The N1–N4 spin correlation in 1H-tetrazole from density matrices under an energy cap

1H-Tetrazole, CH₂N₄, is the planar ring NH–N–N–N–CH, numbered 1 to 5 in that order. The ring atoms lie on a circle in the yz plane, with z pointing from its centre to N1 and numbers increasing from +z towards +y, and outside bonds are radial. It has N1–N2 = 1.33, N2–N3 = 1.29, N3–N4 = 1.36, N4–C5 = 1.31, C5–N1 = 1.36, N–H = 1.01 and C–H = 1.09 Å. Ĥ is the Coulomb Hamiltonian of 6 π electrons (30 more are frozen) in 5 orbitals: π₁² π₂² π₃² of Hartree–Fock (RHF) in cc-pVDZ, and the 2 virtual π combinations closest to the STO-3G space. Its rounded integrals define a finite-basis problem, not the continuum one. Energies are in mEh, with totals counted from E(RHF) = −256.773 Eh. The Fock levels are π₁ −675 (35% on N1), π₂ −454 (43% on N1), π₃ −413 (34% each on C5 and N2), π₄ 208 (39% on N2) and π₅ 269 (40% on N4). Percentages are uncertified weights of orbitals on atoms and, below, of vectors in excitations i → a of the RHF determinant (only the largest are listed).

ψ is the lowest of 50 ¹A′ states (in Cs), and A is the N1–N4 spin correlation, the scalar product of the π spins on the two atoms. Operators are projected on these states. Atomic orbitals are the valence STO-3G functions, projected on the active orbitals and Löwdin-orthogonalized. Enclose ⟨A⟩ in ψ by semidefinite programs over the 190 elements of the one- and two-electron density matrices, given the electron number N, the spin S and an upper bound U on the energy. Bounds are rounded outwards. Widths are taken from the printed bounds; other table entries, intermediate steps and diagnostics use unrounded values.

On the ¹A′ states, verified factorizations give A₋ = −0.75 ≤ A ≤ A₊ = 0.25. Every state has ⟨O†O⟩ ≥ 0 for O ~ aa (D), a†a† (Q) and a†a (G), and ⟨O†O + OO†⟩ ≥ 0 for aaa (T1) and a†aa (T2). For O ~ a†a that keep its spin and spatial symmetry, the eigenstate ψ also obeys 10 Brillouin equations ⟨[Ĥ, O]⟩ = 0 (B) and, being the lowest, stability, ⟨[O†, [Ĥ, O]]⟩ ≥ 0 (St). So ⟨A⟩ lies between the extremes of A over all density matrices that pass these tests and have ⟨Ĥ⟩ ≤ U; no gap is needed. With U = −61.38, from full CI, verified dual solutions give these intervals, whose widths are in units of 0.00678, the distance from RHF's −0.02018 to the uncertified true −0.01340:
conditions | largest block | seconds | energy ≥ | ⟨A⟩ | width
D and occupations ≤ 2 | 15 | 0.088 | −1246 | [−2.26, 1.35] | 530
DQ | 15 | 0.11 | −120 | [−0.29, 0.19] | 71
DQG | 25 | 0.25 | −66.0 | [−0.061, 0.021] | 12
DQG + B | 25 | 0.24 | −66.0 | [−0.052, 0.015] | 9.9
DQG + T1 + T2 | 125 | 3.0 | −61.409 | [−0.0164, −0.0104] | 0.88
DQG + T1 + T2 + B | 125 | 2.9 | −61.409 | [−0.0157, −0.0111] | 0.68

B removes 18% of the DQG width. It cannot raise the energy bound, since the relaxed set is closed under orbital rotations. T1 and T2 take the distance from that bound to U from 4.62 to 0.029, for which a square-root law predicts a width of 0.082×√(0.029/4.62) ≈ 0.0065; it is 0.006. Keeping occupations between 0 and 2, DQG + B gives [−0.058, 0.019] without D, [−0.12, 0.07] without Q and [−0.26, 0.15] without G.

On states of this N and S, with the squares O†O sorted by O's spin, the DQG certificates read, with rounded multipliers, A + 0.061 ⪰ 0.00482(U − Ĥ) + squares, whose mean in ψ includes 33% from triplet G, 31% from singlet G and 17% from singlet Q; and 0.021 − A ⪰ 0.00411(U − Ĥ) + squares, whose mean in ψ includes 41% from singlet G, 24% from triplet G and 21% from singlet Q. DQG's extreme one-electron density matrices (uncertified) differ most in:
element | at the minimum | in ψ | at the maximum
π₁–π₅ | 0.052 | 0.010 | −0.021
π₂–π₅ | −0.035 | 0.009 | 0.037
π₂–π₄ | 0.035 | 0.012 | −0.036
π₃–π₄ | 0.043 | 0.014 | −0.009
The minimum has |⟨[Ĥ, O]⟩| = 47 for the rotation of π₁ into π₅, and a violated doublet T2 condition, led by a†(π₃) a(π₂) a(π₅). The maximum has |⟨[Ĥ, O]⟩| = 31 for the rotation of π₁ into π₅, and a violated doublet T2 condition, led by a†(π₂) a(π₃) a(π₅).

Looser caps give these intervals, beside the extremes over genuine states under the same cap:
cap U | all ¹A′ states (uncertified) | DQG | DQG + B | DQG + B + St
none | – | [A₋, A₊] | [A₋, A₊] | [−0.75, 0.25]
0 (RHF) | [−0.20, 0.10] | [−0.22, 0.11] | [−0.20, 0.10] | [−0.20, 0.10]
−59.6 (CISD) | [−0.038, 0.009] | [−0.069, 0.028] | [−0.058, 0.021] | [−0.058, 0.021]
−61.38 (full CI) | [−0.0151, −0.0117] | [−0.061, 0.021] | [−0.052, 0.015] | [−0.052, 0.015]

The RHF value, −0.02018, is first excluded by DQG + T1 + T2, and DQG + T1 + T2 + B proves that correlation in this space raises ⟨A⟩ by 0.0044 to 0.0091. ⟨A⟩ is negative, as DQG + T1 + T2 is the first to prove.